Ising model on the triangular lattice, with J₁, J₂, J₃, J₄ and J₅

The infinite triangular lattice consists of the integer points (x, y), with metric R² = x² + xy + y². Each site has a spin σ = ±1, and H = Σ J σᵢσⱼ, counting each pair once, with couplings labelled by symmetry class.

class | R² | example | pairs per site
1 | 1 | (0,0) to (1,0) | 3
2 | 3 | (0,0) to (1,1) | 3
3 | 4 | (0,0) to (2,0) | 3
4 | 7 | (0,0) to (2,1) | 6
5 | 9 | (0,0) to (3,0) | 3

Bound the ground-state energy per site, E₀, for (J₁, J₂, J₃, J₄, J₅) = (−5, 1, −2, 1, 1), (4, −2, 1, 2, 4), (−4, −3, 3, 1, 4), (6, 3, 3, −2, 3), (3, 1, 2, 1, 1), (4, 1, 1, 1, −1), (8, 5, 5, 8, 2) and (12, 5, 2, −2, −1).

With spatial averages C = ⟨σᵢσⱼ⟩, the energy per site is E = 3J₁C₁ + 3J₂C₂ + 3J₃C₃ + 6J₄C₄ + 3J₅C₅. An inequality that holds in every state of a small cluster can be averaged over all the cluster's symmetry images. That makes it a linear constraint on these moments in any configuration, periodic or not. Below, a, b, c, … are the values on a cluster's sites, in order, and brackets give the classes of their pairs. Each step adds a constraint that the last optimum violates, and minimizes E again. The steps were picked from a wider search, with the final certificate known.

For (−5, 1, −2, 1, 1), E = −15C₁ + 3C₂ − 6C₃ + 6C₄ + 3C₅. Term by term, E ≥ −33 at the moments (C₁, C₂, C₃, C₄, C₅) = (1, −1, 1, −1, −1).
On the triangle a (0,0), b (0,1), c (2,1) [ab in class 1; bc in 3; ac in 4], ⟨(a−b+c)²⟩ = 3 − 2C₁ − 2C₃ + 2C₄ ≥ 1, as the sum is odd, so L₁ = 1 − C₁ − C₃ + C₄ ≥ 0. It was −2 at the last optimum; now linear programming gives E ≥ −21 at (1, −1, 1, 1, −1).
On the triangle a (0,0), b (1,0), c (1,1) [ab, bc in 1; ac in 2], (a−b+c)² ≥ 1 gives L₂ = 1 − 2C₁ + C₂ ≥ 0. It was −2; now E ≥ −15 at (1, 1, 1, 1, −1).
On (0,0), (3,0), (0,3) [all pairs in class 5], (a+b+c)² ≥ 1 gives L₃ = 1 + 3C₅ ≥ 0. It was −2; now E ≥ −13 at (1, 1, 1, 1, −1/3).
On (0,0), (1,0), (3,0) [ab in 1; bc in 3; ac in 5], (a−b+c)² ≥ 1 gives L₄ = 1 − C₁ − C₃ + C₅ ≥ 0. It was −4/3, but (1, 1, −1/3, −1/3, −1/3) still reaches −13.
On (0,0), (1,0), (2,0) [ab, bc in 1; ac in 3], (a−b+c)² ≥ 1 gives L₅ = 1 − 2C₁ + C₃ ≥ 0. It was −4/3; now E ≥ −35/3 at (5/9, 1/9, 1/9, −1/3, −1/3).
The certificate is E + 35/3 = 6L₁ + 3L₂ + (2/3)L₃ + L₄ + L₅, in which no term is negative. From above, a search of periodic cells suggests σ = −1 only where y ≡ 0, 1, 2 mod 6 (6-site cell). Per cell 4 of 18, 8 of 18, 8 of 18, 24 of 36 and 12 of 18 pairs are antiparallel, which matches the optimum, so E₀ = −35/3.
Relative to the ordering energy (a uniformly random configuration’s energy minus this one’s), 35/3, the gap went 183%, 80%, 29%, 11%, 11%, 0, and dropping one constraint reopens it to 80% (L₁), 29% (L₂), 11% (L₃), 11% (L₄) or 11% (L₅). For general couplings the multipliers are 6J₄ on L₁, 3J₂ on L₂, (J₁ + 2J₂ + 2J₃ + 6J₄ + 3J₅)/3 on L₃, −J₁ − 2J₂ − 2J₃ − 6J₄ on L₄ and J₃ − J₁ − 2J₂ on L₅. Varying J₂ alone, the proof holds for 0 ≤ J₂ ≤ 3/2. Below 0 the structure is beaten by σ = +1 everywhere, with moments (1, 1, 1, 1, 1).

For (4, −2, 1, 2, 4), E = 12C₁ − 6C₂ + 3C₃ + 12C₄ + 12C₅. With L₁ to L₅, E ≥ −37 at (−1, 1, −1, −1, −1/3).
On (0,0), (1,0), (0,1) [all pairs in class 1], (a+b+c)² ≥ 1 gives L₆ = 1 + 3C₁ ≥ 0. It was −2; now E ≥ −29 at (−1/3, 1, −1, −1, −1/3).
On (3,0), (0,1), (1,3) [all pairs in class 4], (a+b+c)² ≥ 1 gives L₇ = 1 + 3C₄ ≥ 0. It was −2; now E ≥ −21 at (−1/3, 1, −1, −1/3, −1/3).
On (0,0), (3,0), (1,1) [ac, bc in 2; ab in 5], (a+b−c)² ≥ 1 gives L₈ = 1 − 2C₂ + C₅ ≥ 0. It was −4/3; now E ≥ −17 at (−1/3, 1/3, −1, −1/3, −1/3).
On (0,0), (2,0), (0,2) [all pairs in class 3], (a+b+c)² ≥ 1 gives L₉ = 1 + 3C₃ ≥ 0. It was −2; now E ≥ −15 at (−1/3, 1/3, −1/3, −1/3, −1/3).
On a (0,−1), b (−1,0), c (2,0), d (1,1), e (0,2) [ab, cd, de in 1; ce in 3; ac, ad, bd, be in 4; ae, bc in 5], ⟨(a+b+c+d+e)²⟩ = 5 + 6C₁ + 2C₃ + 8C₄ + 4C₅ ≥ 1, so L₁₀ = 2 + 3C₁ + C₃ + 4C₄ + 2C₅ ≥ 0. It was −4/3; now E ≥ −11 at (−1/3, 1/3, −1/3, 0, −1/3).
The certificate is E + 11 = L₃ + L₆ + 3L₈ + 3L₁₀. Take σ = −1 only where x − y ≡ 0, 1, 3, 5, 8, 10 mod 12 (12-site cell). Per cell 24 of 36, 12 of 36, 16 of 36, 40 of 72 and 24 of 36 pairs are antiparallel, and the moments are (−1/3, 1/3, 1/9, −1/9, −1/3), so E₀ = −11.
Relative to the ordering energy, 11, the gap went 236%, 164%, 91%, 55%, 36%, 0, and dropping one constraint reopens it to 18% (L₃), 18% (L₆), 36% (L₈) or 36% (L₁₀). The simpler choice of σ = −1 only where x − y ≡ 0, 1, 3, 6 mod 8 (8-site cell) has moments (−1/3, 2/3, −1/3, −1/3, 1/3), so the certificate's nonzero term is L₃ = 2, and it lies 2 above the lower bound.

For (−4, −3, 3, 1, 4), E = −12C₁ − 9C₂ + 9C₃ + 6C₄ + 12C₅. With L₁ to L₁₀, E ≥ −16 at (1/3, 1/3, −1/3, −1/3, −1/3).
On a (0,0), b (1,0), c (3,0), d (1,1), e (0,3) [ab, bd in 1; ad, cd, de in 2; bc in 3; be in 4; ac, ae, ce in 5], ⟨(a+b+c−d+e)²⟩ = 5 − 6C₂ + 2C₃ + 2C₄ + 6C₅ ≥ 1, so L₁₁ = 2 − 3C₂ + C₃ + C₄ + 3C₅ ≥ 0. It was −2/3; now E ≥ −14 at (5/9, 7/27, 1/9, −1/3, −1/3).
The certificate is E + 14 = L₃ + 6L₅ + L₇ + 3L₁₁. Take σ = −1 only where x − y ≡ 0, 1, 2, 3, 4 mod 10 (10-site cell). Per cell 8 of 30, 12 of 30, 16 of 30, 40 of 60 and 20 of 30 pairs are antiparallel, and the moments are (7/15, 1/5, −1/15, −1/3, −1/3), so E₀ = −14.
Relative to the ordering energy, 14, the gap went 14%, 0, and dropping one constraint reopens it to 8.7% (L₃), 29% (L₅), 6.7% (L₇) or 14% (L₁₁). The simpler choice of σ = −1 only where x − y ≡ 0, 1, 2, 3 mod 8 (8-site cell) has moments (1/3, 0, −1/3, −1/3, −1/3), so the certificate's nonzero term is L₁₁ = 1/3, and it lies 3·(1/3) = 1 above the lower bound.

For (6, 3, 3, −2, 3), E = 18C₁ + 9C₂ + 9C₃ − 12C₄ + 9C₅. With L₁ to L₁₁, E ≥ −33 at (−1/3, −1, −1/3, 1, −1/3).
On (1,0), (3,1), (0,2) [ac in 2; ab, bc in 4], (a−b+c)² ≥ 1 gives L₁₂ = 1 + C₂ − 2C₄ ≥ 0. It was −2; now E ≥ −21 at (−1/3, −1, −1/3, 0, −1/3).
On (2,0), (0,1), (1,2) [all pairs in class 2], (a+b+c)² ≥ 1 gives L₁₃ = 1 + 3C₂ ≥ 0. It was −2; now E ≥ −19 at (−1/3, −1/3, −1/3, 1/3, −1/3).
On a (0,0), b (1,0), c (2,0), d (0,1), e (0,2) [ab, ad, bc, bd, de in 1; be, cd in 2; ac, ae, ce in 3], ⟨(a+b+c+d+e)²⟩ = 5 + 10C₁ + 4C₂ + 6C₃ ≥ 1, so L₁₄ = 2 + 5C₁ + 2C₂ + 3C₃ ≥ 0. It was −4/3; now E ≥ −17 at (−1/3, 1/3, −1/3, 2/3, −1/3).
On (0,0), (2,1), (1,2) [bc in 1; ab, ac in 4], (b+c−a)² ≥ 1 gives L₁₅ = 1 + C₁ − 2C₄ ≥ 0. It was −2/3; now E ≥ −15 at (−1/3, −1/3, 1/9, 1/3, −1/3).
On the centred hexagon a (1,0), b (2,0), c (0,1), d (1,1), e (2,1), f (0,2), g (1,2) [ab, ac, ad, bd, be, cd, cf, de, df, dg, eg, fg in 1; ae, af, bc, bg, cg, ef in 2; ag, bf, ce in 3], ⟨(a+b+c+d+e+f+g)²⟩ = 7 + 24C₁ + 12C₂ + 6C₃ ≥ 1, so L₁₆ = 1 + 4C₁ + 2C₂ + C₃ ≥ 0. It was −8/9; now E ≥ −43/3 at (−1/9, −1/9, −1/3, 4/9, −1/3).
The certificate is E + 43/3 = 3L₃ + (11/6)L₉ + 2L₁₂ + 4L₁₅ + (7/2)L₁₆. Take σ = −1 only where 2x − y ≡ 0, 1, 3, 5, 8, 10 mod 12 (12-site cell). Per cell 20 of 36, 20 of 36, 24 of 36, 20 of 72 and 24 of 36 pairs are antiparallel, which matches the optimum, so E₀ = −43/3.
Relative to the ordering energy, 43/3, the gap went 130%, 47%, 33%, 19%, 4.7%, 0, and dropping one constraint reopens it to 33% (L₃), 4.7% (L₉), 4.7% (L₁₂), 19% (L₁₅) or 4.7% (L₁₆). As C₄ = 4/9 − (1/36)L₉ − (1/6)L₁₂ − (1/3)L₁₅ + (1/12)L₁₆, any configuration within ε of E₀ has 4/9 − (1/12)ε ≤ C₄ ≤ 4/9 + (1/42)ε.

For (3, 1, 2, 1, 1), E = 9C₁ + 3C₂ + 6C₃ + 6C₄ + 3C₅. With L₁ to L₁₆, E ≥ −11/2 at (0, −1/3, −1/3, −1/3, −1/6).
On a (0,0), b (2,0), c (−1,1), d (2,1), e (0,3) [ac, bd in 1; ab, de in 3; ad, bc, be, ce in 4; ae, cd in 5], ⟨(a+b+c+d+e)²⟩ = 5 + 4C₁ + 4C₃ + 8C₄ + 4C₅ ≥ 1, so L₁₇ = 1 + C₁ + C₃ + 2C₄ + C₅ ≥ 0. It was −1/6; now E ≥ −5 at (−1/3, 1/3, −1/3, −1/3, 1/3).
On a (0,−1), b (2,−1), c (−1,0), d (0,0), e (1,0), f (2,0), g (0,1), k (−1,2), l (0,2) [ac, ad, be, bf, cd, de, dg, ef, eg, gk, gl, kl in 1; ae, bd, cg, dk, el, fg in 2; ab, ag, bg, ce, ck, df, dl, ek, fl in 3; af, ak, bc, bl, cl, fk in 4; al, bk, cf in 5], ⟨(a+b+c+d+e+f+g+k+l)²⟩ = 9 + 24C₁ + 12C₂ + 18C₃ + 12C₄ + 6C₅ ≥ 1, so L₁₈ = 4 + 12C₁ + 6C₂ + 9C₃ + 6C₄ + 3C₅ ≥ 0. It was −2; now E ≥ −4 at (−1/3, 2/3, −1/3, −1/3, 1/3).
The certificate is E + 4 = (1/8)L₆ + (1/4)L₇ + (3/8)L₈ + (3/8)L₁₀ + (5/8)L₁₈. Take σ = −1 only where x − y ≡ 0, 1, 3, 6 mod 8 (8-site cell). Per cell 16 of 24, 4 of 24, 16 of 24, 32 of 48 and 8 of 24 pairs are antiparallel, which matches the optimum, so E₀ = −4.
Relative to the ordering energy, 4, the gap went 38%, 25%, 0, and dropping one constraint reopens it to 2.8% (L₆) or 25% (L₁₈). Dropping just L₇, L₈ or L₁₀ costs nothing. For general couplings the multipliers are (8J₁ − 5J₂ − 4J₃ − 10J₅)/8 on L₆, (4J₃ + 8J₄ − 5J₂ − 10J₅)/4 on L₇, (12J₃ − 15J₂ − 6J₅)/8 on L₈, (9J₂ − 12J₃ + 18J₅)/8 on L₁₀ and (4J₃ − J₂ − 2J₅)/8 on L₁₈. Varying J₃ alone, the proof holds for 7/4 ≤ J₃ ≤ 9/4.

For (4, 1, 1, 1, −1), E = 12C₁ + 3C₂ + 3C₃ + 6C₄ − 3C₅. With L₁ to L₁₈, E ≥ −9 at (−1/3, 1/3, −1/3, −1/3, 1).
On a (2,−1), b (0,0), c (1,0), d (2,0), e (−1,1), f (0,1), g (1,1), k (0,2), l (1,2) [ac, ad, bc, be, bf, cd, cf, cg, dg, ef, fg, fk, gk, gl, kl in 1; ab, ag, bg, ce, ck, df, dl, ek, fl in 2; af, bd, bk, cl, dk, eg in 3; ae, ak, al, bl, de, el in 4], ⟨(a+b+c+d+e+f+g+k+l)²⟩ = 9 + 30C₁ + 18C₂ + 12C₃ + 12C₄ ≥ 1, so L₁₉ = 4 + 15C₁ + 9C₂ + 6C₃ + 6C₄ ≥ 0. It was −2; now E ≥ −25/3 at (−1/3, 5/9, −1/3, −1/3, 1).
The certificate is E + 25/3 = (7/3)L₆ + (4/3)L₇ + (1/3)L₉ + (1/3)L₁₉ + 3(1 − C₅). Take σ = −1 only at (0,0), (2,0), (1,1), (2,2), with periods (3,0), (0,3) (9-site 3×3 cell). Per cell 18 of 27, 6 of 27, 18 of 27, 36 of 54 and 0 of 27 pairs are antiparallel, which matches the optimum, so E₀ = −25/3.
Relative to the ordering energy, 25/3, the gap went 8.0%, 0, and dropping one constraint reopens it to 32% (L₆), 16% (L₇), 3.2% (L₉) or 8.0% (L₁₉). As C₂ = 5/9 − (5/9)L₆ − (2/9)L₇ − (2/9)L₉ + (1/9)L₁₉, any configuration within ε of E₀ has 5/9 − (2/3)ε ≤ C₂ ≤ 5/9 + (1/3)ε.

For (8, 5, 5, 8, 2), E = 24C₁ + 15C₂ + 15C₃ + 48C₄ + 6C₅. With L₁ to L₁₉, E ≥ −148/7 at (1/21, −1/3, 1/21, −1/3, −1/3).
On a (1,0), b (2,0), c (3,0), d (0,1), e (3,1), f (0,2), g (2,2), k (0,3), l (1,3) [ab, ad, bc, ce, df, eg, fk, gl, kl in 1; af, bd, be, cg, fl, gk in 2; ac, bf, bg, dk, el, fg in 3; ae, ag, ak, bk, bl, cd, cf, cl, dg, dl, ef, ek in 4; al, ck, de in 5], ⟨(a+b+c+d+e+f+g+k+l)²⟩ = 9 + 18C₁ + 12C₂ + 12C₃ + 24C₄ + 6C₅ ≥ 1, so L₂₀ = 4 + 9C₁ + 6C₂ + 6C₃ + 12C₄ + 3C₅ ≥ 0. It was −16/7; now E ≥ −52/3 at (−1/3, 5/9, −1/3, −1/3, 5/9).
The certificate is E + 52/3 = 8L₇ + (1/3)L₁₈ + (1/3)L₁₉ + (5/3)L₂₀. Take σ = −1 only where x − y ≡ 0, 1, 4 mod 6 (6-site cell). Per cell 12 of 18, 4 of 18, 12 of 18, 24 of 36 and 4 of 18 pairs are antiparallel, which matches the optimum, so E₀ = −52/3.
Relative to the ordering energy, 52/3, the gap went 22%, 0, and dropping one constraint reopens it to 70% (L₇), 3.8% (L₁₉) or 22% (L₂₀). Dropping just L₁₈ costs nothing. For general couplings the multipliers are J₁ − J₂ − J₃ + J₅ on L₆, 2J₃ + 2J₄ − 2J₂ − 4J₅ on L₇, (3J₃ − 2J₂ − 2J₅)/3 on L₁₈, (J₂ − 2J₅)/3 on L₁₉ and (2J₂ − 3J₃ + 5J₅)/3 on L₂₀. Varying J₃ alone, the proof holds for 14/3 ≤ J₃ ≤ 5. Below 14/3 the structure is beaten by σ = −1 only where y ≡ 0 mod 2 (2-site cell), with moments (−1/3, −1/3, 1, −1/3, −1/3).

For (12, 5, 2, −2, −1), E = 36C₁ + 15C₂ + 6C₃ − 12C₄ − 3C₅. With L₁ to L₂₀, E ≥ −18 at (−1/3, −1/3, 1, 1/3, 1).
On the sites of L₁₀, ⟨(c+d+e−a−b)²⟩ = 5 + 6C₁ + 2C₃ − 8C₄ − 4C₅ ≥ 1, so L₂₁ = 2 + 3C₁ + C₃ − 4C₄ − 2C₅ ≥ 0. It was −4/3; now E ≥ −16 at (−1/3, −1/3, 1, 1/3, 1/3).
On a (1,0), b (2,0), c (3,0), d (0,1), e (3,1), f (0,2), g (0,3), k (1,3), add these lines, whose means follow the arrows:
  2(bc + ce + fg + gk) + ab + df → 10C₁
  2(be + fk) − (af + bd) → 2C₂
  ac + dg − 2(bf + ek) → −2C₃
  ae + dk − (ag + cd) − 2(bg + bk + cf + ck + ef + eg) → −12C₄
  −(ak + de) − 2cg → −4C₅
Over 2⁸ states the least sum is −6, so L₂₂ = 3 + 5C₁ + C₂ − C₃ − 6C₄ − 2C₅ ≥ 0. It was −8/3; now E ≥ −90/7 at (−1/7, −1/7, −1/7, 3/7, −1/7).
The certificate is E + 90/7 = (3/28)L₁₂ + (12/7)L₁₅ + (48/7)L₁₆ + (9/28)L₂₁ + (33/28)L₂₂. Take σ = −1 only where 2x − y ≡ 0, 1, 3 mod 7 (7-site √7×√7 cell). Per cell 12 of 21, 12 of 21, 12 of 21, 12 of 42 and 12 of 21 pairs are antiparallel, which matches the optimum, so E₀ = −90/7.
Relative to the ordering energy, 90/7, the gap went 40%, 24%, 0, and dropping one constraint reopens it to 0.25% (L₁₂), 2.0% (L₁₅), 28% (L₁₆), 1.1% (L₂₁) or 24% (L₂₂). The simpler choice of σ = −1 only where x − y ≡ 0, 1 mod 4 (4-site cell) has moments (−1/3, 1/3, −1/3, 1/3, −1/3), so the certificate's nonzero terms are L₁₂ = 2/3 and L₂₂ = 2/3, and it lies (3/28)·(2/3) + (33/28)·(2/3) = 6/7 above the lower bound.

The searches whose results were kept took 0.7 s.